Exactly solvable pieces for the spin-1/2 Heisenberg model on the martini lattice with the short diagonals of its nonagons, J = (1, 1, 1, 1)

Spins 1/2 sit on the infinite martini lattice with the short diagonals of its nonagons. Its 2D cell has four sites (A, B1 to B3), and B1(0,1) is B1 shifted by (0,1) cells. Each cell's 15 bonds form four symmetry classes:
class 1, J₁ = 1: B1–B2, B1–B3, B2–B3 (making triangles)
class 2, J₂ = 1: A–B1(0,1), A–B2(1,0), A–B3 (making three-arm stars)
class 3, J₃ = 1: B1–B2(1,−1), B1–B3(0,−1), B2–B3(−1,0) (short diagonals, making triangles)
class 4, J₄ = 1: A–B1, A–B1(1,0), A–B2, A–B2(0,1), A–B3(1,0), A–B3(0,1) (short diagonals, making a connected net)
H = Σ J Sᵢ·Sⱼ counts each bond once, with ħ = 1. Bound the ground-state energy per site, e.

Decimal bounds are rounded outwards (lower ones down, upper ones up). Gaps and percentages come from the printed numbers.

Let cₖ be the mean of ⟨S·S⟩ over class k. The classes have 3/4, 3/4, 3/4 and 3/2 bonds per site, so e = (3/4)c₁ + (3/4)c₂ + (3/4)c₃ + (3/2)c₄. An operator inequality on a small piece, averaged over its symmetry copies, constrains c₁, c₂, c₃ and c₄ in any state. Minimizing e under such constraints gives a lower bound. A piece's sites are numbered as listed, and a sum of spins shares its letter with its quantum number.

Single bonds allow −3/4 ≤ c₁, c₂, c₃, c₄ ≤ 1/4, so e ≥ −45/16, with the optimum c = (−3/4, −3/4, −3/4, −3/4).

Stars.
(a) On the seven-arm star {B1, A, B2, B3, A(−1,0), A(0,−1), B3(0,−1), B2(1,−1)}, K = S₂+…+S₈ and T = S₁+K give S₁·K = (1/2)T(T+1) − (1/2)K(K+1) − 3/8, with minimum −9/4 at (K, T) = (7/2, 3) (next −7/4 at (5/2, 2), then −5/4 at (3/2, 1)). Its bonds 1–3, 1–4 (class 1), 1–6 (class 2), 1–7, 1–8 (class 3) and 1–2, 1–5 (class 4) give 2c₁ + c₂ + 2c₃ + 2c₄ ≥ −9/4, which the last optimum's −21/4 violates.
(b) On the nine-arm star {A, B1, B2, B3, B1(1,0), B1(0,1), B2(1,0), B2(0,1), B3(1,0), B3(0,1)}, K = S₂+…+S₁₀ and T = S₁+K give S₁·K = (1/2)T(T+1) − (1/2)K(K+1) − 3/8, with minimum −11/4 at (K, T) = (9/2, 4) (next −9/4 at (7/2, 3), then −7/4 at (5/2, 2)). Its bonds 1–4, 1–6, 1–7 (class 2) and 1–2, 1–3, 1–5, 1–8, 1–9, 1–10 (class 4) give 3c₂ + 6c₄ ≥ −11/4, which the last optimum's −27/4 violates.
By (a) and (b), e = (3/8)(2c₁ + c₂ + 2c₃ + 2c₄) + (1/8)(3c₂ + 6c₄) ≥ −27/32 − 11/32 = −19/16, now at c = (−1/4, −1/4, −5/12, −1/3).

Simplices.
(c) On the triangle {A, B3, B1(0,1)}, T = S₁+S₂+S₃ gives S₁·S₂ + S₁·S₃ + S₂·S₃ = (1/2)T(T+1) − 9/8, with minimum −3/4 at T = 1/2 (next 3/4 at 3/2). Its bonds 1–2, 1–3 (class 2) and 2–3 (class 3) give 2c₂ + c₃ ≥ −3/4, which the last optimum's −11/12 violates.
(d) The triangle {B1, B3(0,−1), B2(1,−1)} has the levels of (c). Its three bonds of class 3 give 3c₃ ≥ −3/4, which the last optimum's −5/4 violates.
(e) The triangle {A, B1, B2} has the levels of (c). Its bonds 2–3 (class 1) and 1–2, 1–3 (class 4) give c₁ + 2c₄ ≥ −3/4, which the last optimum's −11/12 violates.
By (c), (d) and (e), e = (3/8)(2c₂ + c₃) + (1/8)(3c₃) + (3/4)(c₁ + 2c₄) ≥ −9/32 − 3/32 − 9/16 = −15/16, now at c = (−1/4, −1/4, −1/4, −1/4).

Complete multipartite pieces.
(f) On the triangular bipyramid {B1, B2, B3, A, A(−1,0)}, K = S₄+S₅ and T = S₁+S₂+S₃+K give S₁·S₂ + S₁·S₃ + S₁·K + S₂·S₃ + S₂·K + S₃·K = (1/2)T(T+1) − (1/2)K(K+1) − 9/8, with minimum −7/4 at (K, T) = (1, 1/2) (next −3/4 at (0, 1/2), then −1/4 at (1, 3/2)). Its bonds 1–2, 1–3, 2–3 (class 1), 2–5, 3–4 (class 2) and 1–4, 1–5, 2–4, 3–5 (class 4) give 3c₁ + 2c₂ + 4c₄ ≥ −7/4, which the last optimum's −9/4 violates.
The new optimum also rests on a piece of an earlier kind.
(g) On the six-arm star {A, B1, B2, B1(1,0), B2(0,1), B3(1,0), B3(0,1)}, K = S₂+…+S₇ and T = S₁+K give S₁·K = (1/2)T(T+1) − (1/2)K(K+1) − 3/8, with minimum −2 at (K, T) = (3, 5/2) (next −3/2 at (2, 3/2), then −1 at (1, 1/2)). Its six bonds of class 4 give 6c₄ ≥ −2, which the last optimum's −3/2 satisfies.
By (g), (c), (d) and (f), e = (1/12)(6c₄) + (1/8)(2c₂ + c₃) + (5/24)(3c₃) + (1/4)(3c₁ + 2c₂ + 4c₄) ≥ −1/6 − 3/32 − 5/32 − 7/16 = −41/48, now at c = (1/36, −1/4, −1/4, −1/3).

Pieces with weighted inner bonds.
(h) On the 6-site piece {A, B3, B1, B2, B1(0,1), B2(1,0)}, K = S₁+S₂, L = S₅+S₆, M = S₃+S₄+L and T = K+M give K·M + S₅·S₆ + 2S₁·S₂ = (1/2)T(T+1) − (1/2)M(M+1) + (1/2)L(L+1) + (1/2)K(K+1) − 9/4, with minimum −9/4 at (K, L, M, T) = (0, 0, 0, 0), (0, 0, 1, 1), (1, 0, 1, 0) and (1, 1, 2, 1) (next −5/4). Its bonds 2–3, 2–4 (class 1), 1–2, 1–5, 1–6 (class 2), 2–5, 2–6, 5–6 (class 3) and 1–3, 1–4 (class 4), counted with their weights, give 2c₁ + 4c₂ + 3c₃ + 2c₄ ≥ −9/4, which the last optimum's −85/36 violates.
(i) On the three-triangle windmill {A, B1, B2, B1(1,0), B3(1,0), B2(0,1), B3(0,1)}, K = S₂+S₃, L = S₄+S₅, M = S₆+S₇, N = K+L+M and T = S₁+N give 2S₁·N + S₆·S₇ + S₄·S₅ + S₂·S₃ = T(T+1) − N(N+1) + (1/2)M(M+1) + (1/2)L(L+1) + (1/2)K(K+1) − 3, with minimum −13/4 at (K, L, M, N, T) = (0, 0, 1, 1, 1/2), (0, 1, 1, 2, 3/2) and (1, 1, 1, 3, 5/2) (next −9/4), up to swapping like groups of sites. Its bonds 2–3, 4–5, 6–7 (class 1) and 1–2, 1–3, 1–4, 1–5, 1–6, 1–7 (class 4), counted with their weights, give 3c₁ + 12c₄ ≥ −13/4, which the last optimum's −47/12 violates.
(j) On the 7-site piece {B1, B3(0,−1), B2(1,−1), B2, B3, A, A(−1,0)}, K = S₂+S₃, L = S₆+S₇, M = S₄+S₅+L, N = K+M and T = S₁+N give 2S₁·N + S₄·S₅ + S₄·L + S₅·L + S₂·S₃ = T(T+1) − N(N+1) + (1/2)M(M+1) − (1/2)L(L+1) + (1/2)K(K+1) − 9/4, with minimum −7/2 at (K, L, M, N, T) = (0, 1, 1, 1, 1/2), (1, 1, 0, 1, 1/2) and (1, 1, 1, 2, 3/2) (next −5/2). Its three class-1, two class-2, three class-3 and four class-4 bonds, counted with their weights, give 5c₁ + 2c₂ + 5c₃ + 6c₄ ≥ −7/2, which the last optimum's −65/18 violates.
By (d), (h), (i) and (j), e = (1/44)(3c₃) + (15/88)(2c₁ + 4c₂ + 3c₃ + 2c₄) + (7/88)(3c₁ + 12c₄) + (3/88)(5c₁ + 2c₂ + 5c₃ + 6c₄) ≥ −3/176 − 135/352 − 91/352 − 21/176 = −137/176, now at c = (−7/132, −29/132, −1/4, −17/66).

Trial states give upper bounds.
Point the spins in a plane, with A at 0°, B1 at 115°, B2 at 245°, B3 at 180°, and turn them by 30° and 330° per cell along the two axes. Then c₁ = (1/6)cos 65° + (1/12)cos 130°, c₂ = (1/6)cos 85° + (1/12)cos 180°, c₃ = (1/6)cos 95° + (1/12)cos 170° and c₄ = (1/12)cos 115° + (1/12)cos 145° + (1/12)cos 150°, so e ≤ −0.3748.
Put B2 and B3 down and A and B1 up in every cell. Then 2 of 3, 2 of 3, 2 of 3 and 4 of 6 bonds are antiparallel, so c = (−1/12, −1/12, −1/12, −1/12) and e ≤ −5/16 = −0.3125.
On each antiparallel bond, with i up and j down, now apply exp(−2iθ SˣᵢSʸⱼ), and write s = sin θ, u = cos θ. These gates commute, and a partner of spin S shortens a site's mean spin by u^(2S). Summing 2S over a site's partners gives m = 6 (A), 4 (B1) and 5 (B2, B3). With g = uᵐ⁻¹, a gated bond's ⟨S·S⟩ is multiplied by gᵢgⱼ + s(gᵢ + gⱼ), and any other's by u^(2S) for each partner that its ends don't share:
  c₁ = (1/12)u² − (1/6)u⁷ − (1/6)su³ − (1/6)su⁴
  c₂ = (1/12)u² − (1/6)u⁹ − (1/6)su⁴ − (1/6)su⁵
  c₃ = (1/12)u⁶ − (1/6)u⁷ − (1/6)su³ − (1/6)su⁴
  c₄ = (1/12)u⁶ − (1/6)u⁹ − (1/6)su⁴ − (1/6)su⁵
At s = 0.26, c ≈ (−0.1294, −0.1180, −0.1396, −0.1281) and e ≤ −0.4824.
Or isolate the braced square {A, B3, B1, B2(1,0)}, repeated in every cell. Rotation-averaged ground states make all other bonds vanish. On {A, B3, B1, B2(1,0)}, K = S₃+S₄ and T = S₁+S₂+K give S₁·S₂ + S₁·K + S₂·K = (1/2)T(T+1) − (1/2)K(K+1) − 3/4, with minimum −7/4 at (K, T) = (1, 0). So e ≤ (−7/4)/4 = −7/16 = −0.4375.

Each row keeps the pieces above it, except in the last column. Gaps run from the exact fractions above to the −0.4824 of the gated state, relative to its magnitude.
pieces added | inequalities kept for these pieces (the strongest for each left side) | e ≥ | gap | e ≥ from these and single bonds
single bonds | 8 | −2.8125 | 483% | −2.8125
stars | 40 | −1.1875 | 146% | −1.1875
simplices | 7 | −0.9375 | 94% | −0.9375
complete multipartite pieces | 13 | −0.8542 | 77% | −1.3125
pieces with weighted inner bonds | 337 | −0.7785 | 61% | −0.7794
The last column also rests on:
  5c₂ + 7c₃ + 6c₄ ≥ −9/2, from weights 3 (1–2, 1–3, 1–4, 1–5, 1–6) and 1 (4–5, 4–6, 5–6) on the 6-site piece {B1, A, A(−1,0), A(0,−1), B3(0,−1), B2(1,−1)}
  for complete multipartite pieces, e = (3/8)(−c₁) + (3/4)c₃ + (3/8)(3c₁ + 2c₂ + 4c₄) ≥ −3/32 − 9/16 − 21/32 = −21/16
  for pieces with weighted inner bonds, e = (51/332)(2c₁ + 4c₂ + 3c₃ + 2c₄) + (3/332)(5c₂ + 7c₃ + 6c₄) + (6/83)(3c₁ + 12c₄) + (15/332)(5c₁ + 2c₂ + 5c₃ + 6c₄) ≥ −459/1328 − 27/664 − 39/166 − 105/664 = −1035/1328
Of the inequalities kept in all rows together, 386 aren't printed above, as no bound in the table needs them.

So −0.7785 ≤ e ≤ −0.4824. The gated state leaves slack 0.3312 in (d), 0.8442 in (h), 1.3246 in (i) and 1.1504 in (j). Multiplied by 1/44, 15/88, 7/88 and 3/88, that is 3%, 49%, 36% and 13% of the gap of 0.2961 (101% in all, owing to rounding). With e ≤ −0.4824, single bonds and the lettered inequalities force c₂ ≥ −0.498; −0.250 ≤ c₃ ≤ 0.246; −0.334 ≤ c₄ ≤ 0.218.

Varying J₃ alone also uses:
  c₁ + 6c₂ + c₃ + 2c₄ ≥ −5/2, from weights 2 (1–2, 1–3, 1–4, 1–5) and 1 (2–3, 4–5) on the bow tie {A, B1, B3, B1(0,1), B2(1,0)}
  9c₂ + 3c₃ + 3c₄ ≥ −15/4, from weights 3 (1–2, 1–3, 1–4, 1–5) and 1 (3–4, 3–5, 4–5) on the 5-site piece {A, B1, B3, B1(0,1), B2(1,0)}
  2c₁ + 5c₂ + 2c₃ + 2c₄ ≥ −9/4, from weights 3 (1–2) and 1 (1–3, 1–4, 1–5, 1–6, 2–3, 2–4, 2–5, 2–6) on the 6-site piece {A, B3, B1, B2, B1(0,1), B2(1,0)}
  15c₁ + 9c₂ + 18c₄ ≥ −15/2, from weights 5 (4–5, 4–6, 5–6) and 3 (1–4, 1–5, 1–6, 2–4, 2–5, 2–6, 3–4, 3–5, 3–6) on the 6-site piece {A, A(1,0), A(1,−1), B1(1,0), B2(1,0), B3(1,0)}
The bound is then a broken line:
J₃ | optimal c | e ≥
0 to 4/39 | (1/20, −7/20, 7/60, −17/60) | −13/20 + (7/80)J₃
4/39 to 8/45 | (5/132, −133/396, 5/132, −37/132) | −85/132 + (5/176)J₃
8/45 to 4/13 | (−1/76, −21/76, −35/228, −61/228) | −47/76 − (35/304)J₃
4/13 to 12/19 | (−1/20, −7/30, −7/30, −31/120) | −3/5 − (7/40)J₃
12/19 to 10/11 | (−7/116, −77/348, −85/348, −89/348) | −69/116 − (85/464)J₃
10/11 to 2 | (−7/132, −29/132, −1/4, −17/66) | −13/22 − (3/16)J₃